Two unequal rooms joined by two doors

The hard box 0 < x < 5, 0 < y < 6 has a thin hard wall at x = 3, open for 0 < y < 1 and 2 < y < 4. Bound the lowest levels of the continuum −∇².

Bounds, including those on the lowest level's shift, are rounded outwards (lower ones down, upper ones up). Gaps, percentages and the shift come from the printed numbers.

Without the wall, the first levels are 61π²/900 = 0.6689 and 34π²/225 = 1.491. With the doors shut, the first is 5π²/36 = 1.3708. At energy E, the mode sin qy with q = mπ/6 has κ = √(q² − E), and with unit value at the wall and zero at both ends, its slope drops there by D = κ(coth 3κ + coth 2κ).

Weinstein's method lowers the levels by relaxing ψ = 0 on the wall to the single condition ∫gψ dy = 0. Take g = 4 on (1, 1.25), 3 on (1.25, 1.75), 11 on (1.75, 2), 12 on (4, 4.25) and 2 on (4.25, 6), so that G = ∫g sin qy dy = [4 cos(q) − cos(5q/4) + 8 cos(7q/4) − 11 cos(2q) + 12 cos(4q) − 10 cos(17q/4) − 2 cos(6q)]/q. At E = 1.1:

m | κ | D | G | G²/D ≤
1 | 0.90876i | −2.2897 | 7.8848 | −27.15
2 | 0.05811i | 0.8277 | −0.230 | 0.07
3 | 1.16936 | 2.3628 | 5.5722 | 13.15
4 | 1.8129 | 3.628 | −0.908 | 0.23
5 | 2.399 | 4.798 | −5.471 | 6.24
6 | 2.9614 | 5.923 | −1.817 | 0.56
7 | 3.512 | 7.024 | 1.368 | 0.27
8 | 4.0554 | 8.111 | −1.432 | 0.26
9 | 4.594 | 9.188 | 3.647 | 1.45
10 | 5.130 | 10.26 | 0.089 | 0.01

The later terms add at most 4.79, for a total of at most −0.12. A negative total means that the constraint removes the one level below E, so λ₁ ≥ 1.1. From above, let ψ solve −∇²ψ = Eψ in each room. Across the doors it is piecewise linear, with 0 at the ends and 1 at 0.5, 5 at 2.5, 6 at 3 and 5 at 3.5. Its transform is F = [4 sin(q/2) − 2 sin(q) − 10 sin(2q) + 8 sin(5q/2) + 4 sin(3q) + 8 sin(7q/2) − 10 sin(4q)]/q². At E = 1.16:

m | κ | D | F | F²D ≤
1 | 0.94119i | −3.162 | 7.914 | −198.0
2 | 0.25175i | 0.7244 | 0.244 | 0.1
3 | 1.1434 | 2.313 | −5.871 | 79.8
4 | 1.796 | 3.595 | 0.395 | 0.6
5 | 2.3862 | 4.773 | 4.133 | 81.6
6 | 2.951 | 5.902 | 0.405 | 1.0
7 | 3.5034 | 7.007 | −0.917 | 5.9
8 | 4.048 | 8.096 | 0.296 | 0.8
9 | 4.5877 | 9.175 | −0.112 | 0.2
10 | 5.124 | 10.25 | 0.136 | 0.2

The later terms add at most 20.4, for a total of at most −7.4. This has the sign of ∫|∇ψ|² − Eψ², so λ₁ ≤ 1.16. With several functions of each kind the sums become matrices, whose negative eigenvalues count the levels. The first row below starts afresh, with a constant g on each piece of wall and a single hat function in each door, and later rows subdivide these, most finely near the wall's tips.

functions g, ψ | λ₁ | λ₂ | λ₃ | λ₄ | λ₁'s gap/shift | time
2, 2 | 1.02 to 1.19 | 1.99 to 2.19 | 2.131 to 2.214 | 3.27 to 3.42 | 68% | 0.1 s
8, 7 | 1.107 to 1.137 | 2.097 to 2.134 | 2.146 to 2.159 | 3.354 to 3.387 | 12% | 0.2 s
15, 14 | 1.1183 to 1.1260 | 2.110 to 2.121 | 2.150 to 2.154 | 3.364 to 3.373 | 3.1% | 0.2 s
32, 31 | 1.12167 to 1.12234 | 2.114 to 2.116 | 2.152 to 2.153 | 3.367 to 3.369 | 0.27% | 0.5 s

The shift of λ₁ from the shut room is 0.2484 to 0.2492, and the table divides by the first. That is 35% of what removing the wall would give, with 50% of it open.